Si–H stretches of chloro(chlorodifluoromethyl)silane with 3 quanta

In chloro(chlorodifluoromethyl)silane (SMILES FC(F)(Cl)[SiH2]Cl), with the dihedral Cl–C–Si–Cl near 60°, take 2 Si–H bonds that share their Si atom, and no other motion. With Δrᵢ a bond's extension and Morse parameters a = 1.47 Å⁻¹, let xᵢ = aᵢΔrᵢ ∈ ℝ, pᵢ = −i∂/∂xᵢ and yᵢ = 1 − exp(−xᵢ). Masses, angles and B3LYP/def2-SVP force constants, rounded, give in cm⁻¹

H = 37.4(p₁² + p₂²) − 0.99p₁p₂ + 34900y₁² + 34500y₂² + 430y₁y₂.

With eigenvalues E₀ ≤ E₁ ≤ … counted by multiplicity, enclose the cluster E₆ to E₉, in which the bonds share 3 quanta. All claims are about this model, not about experiment.

Bounds, including derived ones and the highest Ritz value, are rounded outwards (lower ones down, upper ones up), and the fraction paid for each cross term is rounded up. Percentages come from the printed numbers.

Uncoupled, the Morse levels are 2284.960(v + ½) − 37.4(v + ½)² for bond 1 and 2271.827(v + ½) − 37.4(v + ½)² for bond 2. In products of those states the cluster's diagonal energies are 8666.6 for |30⟩; 8804.0 for |21⟩; 8790.8 for |12⟩; 8627.2 for |03⟩. Moving one quantum gives elements such as ⟨30|H|21⟩ = −12.5 and ⟨21|H|12⟩ = −14.5; for harmonic bonds 1 and 2 with a single quantum it would be −0.495·30.46 + 215/30.46 = −8.0, where 30.46 is the geometric mean of √(34900/37.4) and √(34500/37.4). The eigenvalues of this block are the usual local-mode estimate, and are not bounds.

To count levels, pay for each cross term out of its two squares (2|ab| ≤ a² + b²). That leaves 0.986 of the pᵢ² terms and 0.993 of the yᵢ² terms, so H is at least a sum of Morse oscillators with levels 2260.953(v + ½) − 36.8764(v + ½)² for bond 1 and 2247.959(v + ½) − 36.8764(v + ½)² for bond 2. It gives E₆ ≥ 8537.3, which is 88.5 too low. But it has just 10 states with at most 3 quanta, and the lowest of the others, |04⟩, proves E₁₀ ≥ 10490.3.

That is 1676 above the highest Ritz value in those 10 products, 8814.45, so Temple's inequality, with that Ritz vector's variance, gives E₉ ≥ 8812.90. For the other levels it would divide by spacings inside the cluster. Lehmann's method needs only the outer gap: if (H − λ)(H − 10490.3) is negative on a j-dimensional space, then E_(10−j) > λ. The table gives the distance between Lehmann's and Ritz's bounds before rounding (but with their floating-point margins), for three levels and for the widest in the cluster, which is also given relative to the cluster's spread of 188.

quanta in the basis | functions | E₀ | E₆ | E₉ | widest | widest/spread | time
≤ 3 | 10 | 0.00023 | 0.95 | 1.5 | 1.6 | 0.85% | 20 ms
≤ 5 | 21 | 1.3×10⁻⁶ | 0.12 | 0.10 | 0.23 | 0.12% | 20 ms
≤ 7 | 36 | 6.4×10⁻⁸ | 0.0015 | 0.0011 | 0.0023 | 0.0012% | 30 ms
≤ 9 | 55 | 6.7×10⁻⁸ | 3.1×10⁻⁵ | 2.3×10⁻⁵ | 3.2×10⁻⁵ | 1.7×10⁻⁵% | 40 ms

The best enclosures are 2259.70344 ≤ E₀ ≤ 2259.70345 and the following. The last column is the Ritz state's weight on products with all quanta in one bond, uncertified.

level | enclosure | block's eigenvalue | which is | weight
E₆ | [8625.81114, 8625.81118] | 8626.221 | too high | 0.99
E₇ | [8665.01761, 8665.01765] | 8665.429 | too high | 0.99
E₈ | [8782.27851, 8782.27856] | 8782.701 | too high | 0.01
E₉ | [8813.83938, 8813.83942] | 8814.243 | too high | 0.01

The same calculation encloses the lower clusters. The lowest 2 levels of a cluster span [20.127, 20.128] with 1 quantum, [25.993, 25.994] with 2 and [39.206, 39.207] with 3. So for these Si–H bonds the span provably grows from 1 to 3 quanta.

Gaps and ratios use the printed bounds unless stated. Intermediate decimals and uncertified values are each rounded from full precision.